Casimir bounds for Fe₇ as a 7-site fragment of the body-centred cubic lattice

All 7 sites are Fe³⁺ (s = 5/2). H = Σ J Sᵢ·Sⱼ over 10 bonds (model values, cm⁻¹):
J = 10 on 1–2, 1–3, 1–4, 2–5, 2–6, 3–5, 3–6, 4–6, 5–7, 6–7
Bound E₀, the lowest of its 279,936 energies, by splitting H into solvable pieces.

Bounds, including those in the coupled state's steps, are rounded outwards (lower ones down, upper ones up). Gaps, the slack and its shares come from the printed numbers.

If H is a sum of pieces, E₀ is at least the sum of their lowest eigenvalues. S(A) sums the spins on the sites A, so S(A)² = Σ s(s+1) + 2Σ Sᵢ·Sⱼ. Two such spins of sizes a and b, coupled to c (written a ⊗ b → c), have S(A)·S(B) = [c(c+1) − a(a+1) − b(b+1)]/2. Images are under the 4 symmetries generated by (2 3) and (1 5)(4 7).

Minimizing each bond, E₀ ≥ −10×10×(5/2)×(5/2 + 1) = −875. That would need S₆·S(2,3,4,7) = −4×8.75 = −35, below its minimum −27.5.

A star is a site with some of its neighbours. A linear program shares the couplings among stars:
  10 S₆·S(2,3,4,7) ≥ −10×(5/2)×(10 + 1) = −275
  10 S₁·S(2,3,4) ≥ −10×(5/2)×(15/2 + 1) = −212.5; likewise S₅·S(2,3,7)
So E₀ ≥ −275 − 2×212.5 = −700. Bicliques such as S(1,6)·S(2,3,4) gain nothing.

Any state's mean energy bounds E₀ from above. A collinear state with 2, 3, 4, 7 down satisfies every bond and gives −10×62.5 = −625. In a coupled state Sᵢ acts as gᵢS(A) (projection theorem), with g = 1 at first. Joining A to B adds the energy K times the product S(A)·S(B), where K = Σ J gᵢgⱼ over the bonds between them:
  Align S(1,6) to 5: g = 1/2.
  Align S(2,3,7) to 15/2: g = 1/3.
  S(2,3,7) with S₅, 15/2 ⊗ 5/2 → 5: product (30 − 63.75 − 8.75)/2 = −21.25, K = 3×10×(1/3) = 10, energy −212.5; g scales by (63.75 − 21.25)/30 = 17/12 and −5/12.
  S(2,3,5,7) with S₄, 5 ⊗ 5/2 → 15/2: product (63.75 − 30 − 8.75)/2 = 12.5, K = 0, energy 0; g scales by (30 + 12.5)/63.75 = 2/3 and 1/3.
  S(1,6) with S(2,3,4,5,7), 5 ⊗ 15/2 → 5/2: product (8.75 − 30 − 63.75)/2 = −42.5, K = 5×10×(17/54)×(1/2) + 2×10×(1/3)×(1/2) = 605/54, energy < −476.15.
So E₀ ≤ −212.5 − 476.15 = −688.65, with S = 5/2.

method | certified E₀ | relative gap to −694.50
10 bonds | ≥ −875.00 | 26%
+ 29 stars | ≥ −700.00 | 0.79%
+ 10 bicliques | ≥ −700.00 | 0.79%
+ mixtures of S(A)², S(B)², S(A)·S(B) (<0.1 s) | ≥ −700.00 | 0.79%
SDP, ⟨O†O⟩ ≥ 0 for O linear in the spins (10 moments, <0.1 s) | ≥ −875.01 | 26%
SDP, O quadratic (95 moments, <0.1 s) | ≥ −694.67 | 0.024%
collinear | ≤ −625.00 | 10%
coupled | ≤ −688.65 | 0.84%
matrix-product state (80 multiplets kept, S = 5/2, 1 s) | ≤ −694.50 | 0

Uncertified ⟨Sᵢ·Sⱼ⟩, averaged over images, in the matrix-product state (coupled state in brackets): −6.94 (−6.89) on 1–2, −7.17 (−7.08) on 1–4, −6.79 (−6.69) on 2–6, −6.88 (−6.89) on 4–6. The last split's slack, −694.5 + 700 = 5.5, divides among its pieces by how far their means in that state (from unrounded correlations) exceed their minima:
piece | mean | minimum | share with images
10 S₁·S(2,3,4) | −210.54 | −212.5 | 71%
10 S₆·S(2,3,4,7) | −273.42 | −275 | 29%